Spin conditions in density-matrix bounds: thiazyl fluoride (FSN) with N–S at 2.1 Å, (8e, 7o)

The model geometry is Cs, with these bond lengths in Å: N–S 1.45; S–F 1.67. Angle: F–S–N 116°. From there N–S is set to 2.1 Å, the pieces moving rigidly. H is the Coulomb Hamiltonian of 8 electrons in the 7 natural orbitals of a CASSCF/cc-pVDZ solution, averaged equally over ³A″ and ¹A′, with 12 inner orbitals (10 a′, 2 a″) kept full. This finite model is defined by its integrals in double precision, and its lower bounds say nothing about the continuum.

Orbitals (Cs labels; main atomic weights):
1 (a′): N 2s
2 (a″): mixed π; S 3p 78%, N 2p 18%
3 (a′): σ(N–S); S 3p 51%, N 2p 45%
4 (a′): N 2p
5 (a″): π*(N–S); N 2p 82%, S 3p 17%
6 (a′): σ*(N–S); N 2p 51%, S 3p 39%
7 (a′): σ*(S–F); S 3p 59%, F 2p 13%, non-valence 13%

The determinant Φ with occupations |2221100⟩ and unpaired spins up lies at −551.2113 hartree. E is H's lowest triplet eigenvalue, in millihartree (mEh) from there, and −E will be called the correlation energy. How much does each way of imposing the spin tighten the lower bound, and can the bounds order the triplet and the singlet of this H?

Energy bounds are rounded outwards (lower ones down, upper ones up). The gaps and percentages that follow come from the printed numbers.

⟨H⟩ is linear in the one- and two-electron density matrices (the moments), so its minimum under conditions that every state obeys is a lower bound, here certified in interval arithmetic. The minimizing moments are called the optimum. With annihilators a, occupations n = a†a and their total N, ⟨B†B⟩ ≥ 0 for any linear combination B of monomials aa (D), a†a† (Q) or a†a (G). For aaa (T1) or a†aa (T2), the three-electron terms cancel in ⟨B†B + BB†⟩ ≥ 0. T2′ is ⟨B†B + CC†⟩ ≥ 0, where C is of type a†aa and B adds single annihilators to it.

Full CI (298 ³A″ functions) gives a state Ψ with the leading weights |2221100⟩ 0.841, |2201120⟩ 0.046, |2211110⟩ 0.031, |2121200⟩ 0.021, |2111210⟩ 0.016, |2220101⟩ 0.012 and occupations 1.994, 1.944, 1.831, 0.975, 1.049, 0.173, 0.034. Ψ proves E ≤ −103.343 and is numerically exact, so a lower bound's gap to that is its own slack. The lowest singlet (¹A′, led by |2222000⟩ 0.738, |2121101⟩ 0.042) is at most −79.053, the lowest quintet (⁵A′, led by |2121110⟩ 0.881, |2111120⟩ 0.061) is at most 5.0 and the lowest septet (⁷A′, led by |2111111⟩ 0.986, |1121111⟩ 0.014) is at most 172.2.

With only ⟨X(N − 8)⟩ = 0, for X = 1 or a†a, every spin is admitted. ⟨X(S_z − 1)⟩ = 0 admits every S ≥ 1. ⟨S²⟩ = 2 on spin-averaged moments admits mixtures, such as 2/3 singlet and 1/3 quintet (2/3×0 + 1/3×6 = 2). Those trial states give 2/3×(−79.053) + 1/3×5.0 ≈ −51.0, which is above E, so this mixture does no harm. One can also fix ⟨S²⟩ together with any S_z of the triplet. In the top component, S_z = 1, which is Ψ's and has 5 ↑ and 3 ↓ electrons, ⟨S₋S₊⟩ = 2 − 1×2 = 0, so ⟨XS₊⟩ = 0 as well.

Lower bounds on E, with gaps over the correlation energy (– was not run):
imposed | moments | DQG | DQG+T1 | DQG+T1+T2′ | seconds | ⟨S²⟩ at DQG
no spin | 365 | −124.1 (20%) | −115.13 (11%) | −105.36 (2.0%) | 0.1/0.3/1.6 | 1.62
S², averaged | 365 | −122.54 (19%) | −112.35 (8.7%) | −105.36 (2.0%) | 0.1/0.3/2.0 | 2.00
S_z = 1 alone | 923 | −111.24 (7.6%) | −107.18 (3.7%) | – | 0.7/1.2 | 2.07
S², S_z = 0 | 923 | −121.66 (18%) | −111.57 (8.0%) | – | 0.5/0.9 | 2.00
S², S_z = 1, S₊ | 923 | −110.35 (6.8%) | −107.00 (3.5%) | −103.648 (0.30%) | 0.5/1.1/10.0 | 2.00

The top component closes 63% of the averaged DQG gap.

With S_z = 1 alone, the DQG optimum breaks ⟨XS₊⟩ = 0 for X = a†₄↓a₄↑.
term of XS₊ | Ψ | that optimum
a†₁↑a†₄↓a₄↑a₁↓ | 0.000 | 0.001
a†₂↑a†₄↓a₄↑a₂↓ | 0.001 | 0.002
a†₃↑a†₄↓a₄↑a₃↓ | −0.013 | −0.011
n₄↓ − n₄↑n₄↓ | 0.007 | 0.023
a†₄↓a†₅↑a₅↓a₄↑ | 0.007 | 0.018
a†₄↓a†₆↑a₆↓a₄↑ | −0.002 | 0.002
a†₄↓a†₇↑a₇↓a₄↑ | 0.000 | −0.001
sum | 0.000 | 0.034

Even in the top component, the DQG optimum violates T1, for example on orbitals 2 [mixed π] and 5 [π*(N–S)]. For B = a₅↓a₅↑a₂↓ (braces are anticommutators), {B†, B} = n₂↓n₅↑n₅↓ + (1−n₂↓)(1−n₅↑)(1−n₅↓) = 1 − n₂↓ − n₅↑ − n₅↓ + n₂↓n₅↑ + n₂↓n₅↓ + n₅↑n₅↓ has the mean 0.002 in Ψ, but −0.003 in that optimum. Alone, this inequality gives E ≥ −110.32, closing 0.4% of the gap.

There too, the DQG optimum violates T2, for example on orbitals 2 [mixed π], 3 [σ(N–S)], 5 [π*(N–S)], 6 [σ*(N–S)] and 7 [σ*(S–F)]. Take B₁ = a†₂↓a₇↑a₆↑, B₂ = a†₂↓a₇↑a₃↑ and B₃ = a†₅↓a₇↑a₆↑.
rounded mean of | Ψ | DQG
{B₁†, B₁} = (1−n₂↓)n₆↑n₇↑ + n₂↓(1−n₆↑)(1−n₇↑) = n₂↓ − n₂↓n₆↑ − n₂↓n₇↑ + n₆↑n₇↑ | 0.8455 | 0.8552
{B₂†, B₂} = (1−n₂↓)n₃↑n₇↑ + n₂↓(1−n₃↑)(1−n₇↑) | 0.0702 | 0.0850
{B₃†, B₃} = (1−n₅↓)n₆↑n₇↑ + n₅↓(1−n₆↑)(1−n₇↑) | 0.0273 | 0.0169
{B₁†, B₂} = [(1−n₂↓)n₇↑ − n₂↓(1−n₇↑)]a†₆↑a₃↑ = −(n₂↓ − n₇↑)a†₆↑a₃↑ | 0.1254 | 0.1276
{B₁†, B₃} = −[n₆↑n₇↑ − (1−n₆↑)(1−n₇↑)]a†₅↓a₂↓ = (1 − n₆↑ − n₇↑)a†₅↓a₂↓ | −0.1313 | −0.1140
{B₂†, B₃} = [n₇↑ + (1−n₇↑)]a†₃↑a†₅↓a₆↑a₂↓ = a†₃↑a†₅↓a₆↑a₂↓ | −0.0067 | 0.0003
For B = B₁ − 2B₂ + 6B₃, the last column gives ⟨B†B + BB†⟩ = 0.8552 + 4×0.0850 + 36×0.0169 − 4×0.1276 − 12×0.1140 − 24×0.0003 = −0.0820, against 0.1927 in Ψ. Alone, this 3×3 block gives E ≥ −110.33, closing 0.3% of the gap.

With averaged moments, the DQG optimum violates T1, for example on orbitals 3 [σ(N–S)], 4 [N 2p] and 6 [σ*(N–S)]. Take B₁ = a₆↓a₄↑a₃↑ and B₂ = a₆↑a₄↓a₃↑.
rounded mean of | averaged Ψ | DQG
{B₁†, B₁} = n₃↑n₄↑n₆↓ + (1−n₃↑)(1−n₄↑)(1−n₆↓) = 1 − n₃↑ − n₄↑ − n₆↓ + n₃↑n₄↑ + n₃↑n₆↓ + n₄↑n₆↓ | 0.010 | 0.008
{B₂†, B₂} = n₃↑n₄↓n₆↑ + (1−n₃↑)(1−n₄↓)(1−n₆↑) | 0.018 | 0.002
{B₁†, B₂} = [n₃↑ + (1−n₃↑)]a†₄↑a†₆↓a₆↑a₄↓ = a†₄↑a†₆↓a₆↑a₄↓ | 0.003 | 0.015
In the last column the cross term's size exceeds the Cauchy–Schwarz limit √(0.008×0.002) = 0.004. For B = B₁ − B₂, ⟨B†B + BB†⟩ = 0.008 + 0.002 − 2×0.015 = −0.020, against 0.022 in the averaged Ψ.

The singlet is bounded with averaged moments and ⟨S²⟩ = 0. With the top component's bounds and the two trial energies, that encloses its height above the triplet.
conditions | singlet ≥ | at least | at most
DQG | −99.4 | −99.4 − (−103.343) = 3.943 | −79.053 − (−110.35) = 31.297
DQG+T1 | −92.21 | −92.21 − (−103.343) = 11.133 | −79.053 − (−107.00) = 27.947
DQG+T1+T2′ | −81.91 | −81.91 − (−103.343) = 21.433 | −79.053 − (−103.648) = 24.595
DQG proves that the triplet is the lower of the two in these orbitals, and the last rung pins the splitting to a width of 3.162, or 13% of the trial energies' difference.